Barta's bound for the XY model on a 20-site fragment of the simple cubic lattice

For 20 spins 1/2, H = Σ (SᵢˣSⱼˣ + SᵢʸSⱼʸ) over 36 bonds: 1–2, 1–3, 1–8, 2–4, 2–9, 3–4, 3–11, 4–12, 5–6, 5–8, 5–13, 6–9, 6–14, 7–8, 7–10, 7–15, 8–9, 8–11, 8–16, 9–12, 9–17, 10–11, 10–18, 11–12, 11–19, 12–20, 13–14, 13–16, 14–17, 15–16, 15–18, 16–17, 16–19, 17–20, 18–19, 19–20. Bound the lowest energy E with total Sᶻ = 0, and the step from E to the lowest energy with Sᶻ = 1.

Bounds are rounded outwards (lower ones down, upper ones up) unless marked “about”, and the stars' minima are rounded down. Errors and the step's range come from the printed bounds.

Rotating the sublattice {1,4,5,7,9,11,14,16,18,20} by π about z (Marshall) makes every exchange element −1/2, so E ≥ min Hψ/ψ for any ψ > 0 on the 184,756 configurations with 10 spins down. If a counts antiparallel bonds, ψ = 1 has Hψ/ψ = −0.5a. As a is at most 36 and averages 36×2×10×10/(20×19) = 360/19, −18 ≤ E ≤ −9.473.

Take ψ = tᵃ with t = 1.11. Exchanging an antiparallel bond's spins adds −½t^(the change in a) to the diagonal energy. The worst configuration at 14 of the 26 values of a:
a | configurations | down spins of the worst | Hψ/ψ
36 | 2 | {2,3,6,8,10,12,13,15,17,19} | −½(12t⁻⁴ + 6t⁻⁵ + 6t⁻⁶ + 9t⁻⁷ + 3t⁻⁹) ≥ −10.091
31 | 12 | {1,4,5,7,9,11,12,14,16,18} | −½(t⁵ + 2t⁻² + 4t⁻³ + 14t⁻⁴ + 2t⁻⁵ + 2t⁻⁶ + 5t⁻⁷ + t⁻⁹) ≥ −10.256
29 | 102 | {2,3,6,7,8,11,12,13,17,18} | −½(t³ + 2 + 3t⁻¹ + 5t⁻² + 5t⁻³ + 7t⁻⁴ + 3t⁻⁵ + 2t⁻⁶ + t⁻⁷) ≥ −10.864
27 | 602 | {1,4,5,9,10,12,14,15,17,19} | −½(3t + 2 + 4t⁻¹ + 10t⁻² + 2t⁻³ + 4t⁻⁴ + 2t⁻⁵) ≥ −11.168
25 | 2826 | {2,3,5,7,11,12,14,15,17,19} | −½(t³ + t² + t + 6 + 6t⁻¹ + 5t⁻² + 4t⁻³ + t⁻⁴) ≥ −11.379
24 | 4756 | {1,4,5,7,8,12,14,17,18,19} | −½(3t + 12 + 6t⁻¹ + 3t⁻³) ≥ −11.465
23 | 8910 | {1,4,5,8,11,12,14,15,17,18} | −½(7t + 10 + 3t⁻¹ + 3t⁻²) ≥ −11.454
21 | 19,892 | {2,3,6,9…13,15,16} | −½(5t³ + 3t + 10 + t⁻¹ + 2t⁻²) ≥ −11.347
19 | 25,962 | {1,5,8…12,14,17,18} | −½(t⁵ + 4t³ + 4t² + 3t + 5 + 2t⁻²) ≥ −11.019
17 | 20,868 | {4,7…13,16,17} | −½(t⁵ + 2t⁴ + 4t³ + 4t² + 2t + 4) ≥ −10.671
15 | 9658 | {3,4,6,7,10…15} | −½(4t⁵ + 2t⁴ + 2t³ + 4t² + 3) ≥ −10.221
13 | 2346 | {3,4,5,6,10…14,18} | −½(t⁶ + 3t⁵ + 4t⁴ + 3t³ + t² + t) ≥ −9.722
11 | 324 | {1,3,5,6,7,8,10,11,13,14} | −½(5t⁵ + 6t⁴) ≥ −8.767
9 | 18 | {1…6,9,12,13,14} | −½(t⁶ + t⁴ + 7t³) ≥ −6.481
The other values of a give at least −11.305, so E ≥ −11.465. Raising t worsens the row a = 23, and lowering it a = 24. Numerically, those values of a hold 12% and 8.4% of the true state's weight.

For comparison, a star of d bonds with Sᶻ = m has its lowest level at −Δ/4 − ½√((d+1)²/4 + (Δ² − 1)m²) if |m| ≤ (d − 1)/2, where Δ = 0 is the zz coupling. Its polarized states, at Δd/4, lie higher. H is the sum of the stars of 3, 4 and 6 bonds around {2,3,6,8,10,12,13,15,17,19}, with the minima −4/4, −½√(2.5² − 1×0.5²) and −½√(3.5² − 1×0.5²), so E ≥ −6×1 − 3×1.225 − 1.733 = −11.408.

The eigenvector certifies −10.17661 ≤ E ≤ −10.17660. Barta's and Rayleigh's bounds, each optimized, with parameters counted after symmetry and errors relative to that upper end:
  tᵃ (1 parameter, 0.5 s): −11.455 (13%) and −10.010 (1.6%)
  a factor per bond (8 parameters, 0.7 s): −11.253 (11%) and −10.057 (1.2%)
  + pairs at distance 2 (23 parameters, 2 s): −10.654 (4.7%) and −10.156 (0.20%)
  + all pairs (36 parameters, 3 s): −10.472 (2.9%) and −10.1704 (0.061%)
Rayleigh's best t is about 1.134, and at its unrounded value Barta's bound is about −11.6.

With 9 spins down, such functions give [−10.344, −10.0612]. So by them alone the step lies between −10.344 + 10.1704 = −0.1736 and −10.0612 + 10.472 = 0.4108, which doesn't even show its sign. That sector's eigenvector certifies [−10.06624, −10.06623], and the two eigenvectors narrow the difference to [0.11036, 0.11038].